Replacing the long-range repulsion in an 11-dot piece of the triangular lattice by a short-range lower bound

The dots, with one orbital each, lie on a triangular grid:

   1               2
 3   4   5   6   7
       8   9  10
        11

The 17 nearest-neighbour bonds are 3–4–5–6–7, 8–9–10, 1–3, 1–4, 2–7, 4–8, 5–8, 5–9, 6–9, 6–10, 7–10, 8–11 and 9–11. The Hamiltonian is H = −t Σ hᵢⱼ + U Σ nᵢ↑nᵢ↓ + Σ Vᵢⱼnᵢnⱼ, where hᵢⱼ = Σσ (c†ᵢσ cⱼσ + h.c.) hops along a bond. Here t = 1 and U = 12, so energies are in units of t. The last sum has each pair of dots once. At r spacings apart, Vᵢⱼ is 4/r rounded to 0.01.

E₀ is the lowest energy of this finite extended Hubbard model with three electrons. How much of the repulsion can a short-range model keep, while staying below it as an operator?

Bounds are rounded outwards (lower ones down, upper ones up), and the uniform repulsion W is rounded down. Errors come from the printed numbers.

Up to one-body terms the repulsion is ½Σᵢⱼ Vᵢⱼnᵢnⱼ, with Vᵢᵢ = U. Some of its rows are:
dot 1: 12.00, 1.00, 4.00, 4.00, 2.31, 1.51, 1.11, 2.00, 1.51, 1.15, 1.33
dot 2: 1.00, 12.00, 0.87, 1.11, 1.51, 2.31, 4.00, 1.15, 1.51, 2.00, 1.11
dot 3: 4.00, 0.87, 12.00, 4.00, 2.00, 1.33, 1.00, 2.31, 1.51, 1.11, 1.51
dot 4: 4.00, 1.11, 4.00, 12.00, 4.00, 2.00, 1.33, 4.00, 2.31, 1.51, 2.00
dot 5: 2.31, 1.51, 2.00, 4.00, 12.00, 4.00, 2.00, 4.00, 4.00, 2.31, 2.31
dot 6: 1.51, 2.31, 1.33, 2.00, 4.00, 12.00, 4.00, 2.31, 4.00, 4.00, 2.00

Put xᵢ = nᵢ − ρᵢ, with ρ = (0.36, 0.29, 0.39, 0.24, 0.17, 0.21, 0.39, 0.23, 0.31, 0.21, 0.2) rounded from the density of H's numerical ground state, so that Σxᵢ = 0; all eigenvalues below are on such neutral vectors. If V − W is positive semidefinite on them, dropping ½x·(V − W)x can only lower the energy. This is Onsager's argument, and it leaves the repulsion W and a one-body potential. The simpler model's ground state, tried in the full H, also gives an upper bound. A uniform on-site W can be as large as V's least eigenvalue, 6.573, whose charge pattern is (0.09, 0.10, 0.08, −0.44, 0.27, 0.08, −0.32, 0.31, −0.60, 0.37, 0.05). With W = 6.57, the dropped term's mean in H's numerical ground state is spread over V's eigenvectors as follows.

eigenvalue v | ⟨x²⟩ along it | ½(v − 6.57)⟨x²⟩
6.573 | 0.2726 | 0.0004
6.706 | 0.2414 | 0.016
7.006 | 0.2371 | 0.052
7.629 | 0.2737 | 0.145
7.915 | 0.3323 | 0.223
8.189 | 0.2713 | 0.220
10.035 | 0.1991 | 0.345
10.716 | 0.1841 | 0.382
14.010 | 0.0934 | 0.347
17.224 | 0.0445 | 0.237

A small semidefinite program then chooses, for each of three ranges, a W that is positive semidefinite on neutral vectors and makes that mean nearly least, and V − W ⪰ 0 is checked exactly after rounding. The longest-ranged W is not shown. The table has each entry where some W isn't 0.

dot or pair | V | W on-site | W up to one bond
1 | 12.00 | 7.90 | 9.65
2 | 12.00 | 9.54 | 10.41
3 | 12.00 | 7.91 | 9.55
4 | 12.00 | 6.51 | 8.65
5 | 12.00 | 5.97 | 8.71
6 | 12.00 | 7.24 | 8.21
7 | 12.00 | 5.37 | 9.06
8 | 12.00 | 6.30 | 8.78
9 | 12.00 | 6.55 | 8.97
10 | 12.00 | 7.30 | 8.90
11 | 12.00 | 8.02 | 9.54
1–3 | 4.00 | 0 | 1.86
1–4 | 4.00 | 0 | 1.38
2–7 | 4.00 | 0 | 1.93
3–4 | 4.00 | 0 | 1.33
4–5 | 4.00 | 0 | 1.08
4–8 | 4.00 | 0 | 1.02
5–6 | 4.00 | 0 | 1.27
5–8 | 4.00 | 0 | 1.20
5–9 | 4.00 | 0 | 1.14
6–7 | 4.00 | 0 | 0.85
6–9 | 4.00 | 0 | 1.01
6–10 | 4.00 | 0 | 0.98
7–10 | 4.00 | 0 | 1.30
8–9 | 4.00 | 0 | 1.34
8–11 | 4.00 | 0 | 1.57
9–10 | 4.00 | 0 | 1.37
9–11 | 4.00 | 0 | 1.67

Each interacting model's energy is certified by Cholesky factorization in every spin sector, in about 0.04 s. The best determinant found gives −2.021, which is 0.250 above the last row's upper bound. Errors are measured from that bound, as shares of this correlation energy.

W | largest eigenvalue of V − W | dropped term's mean in H's state | Σ⟨nᵢ↑nᵢ↓⟩ in the simpler model | E₀ ≥ | E₀ ≤ | lower bound's error
none (Hartree) | 17.22 | 9.029 | 0.20 | −12.676 | 0.310 | 4162%
uniform on-site | 10.65 | 1.967 | 0.04 | −4.515 | −1.788 | 898%
on-site | 10.18 | 1.331 | 0.04 | −3.898 | −1.805 | 651%
up to one bond | 5.10 | 0.430 | 0.02 | −2.726 | −2.242 | 182%
up to two bonds | 1.57 | 0.114 | 0.02 | −2.389 | −2.268 | 47%
all of V | 0.00 | 0.000 | 0.02 | −2.272 | −2.271 | –

Cutting V off in the fluctuations x, while keeping the one-body potential, isn't safe. Taking U alone or U and the bonds' Vᵢⱼ as W leaves least eigenvalues of −5.43 and −5.76 in V − W, and gives energies of about 1.455 and −2.052, both above E₀.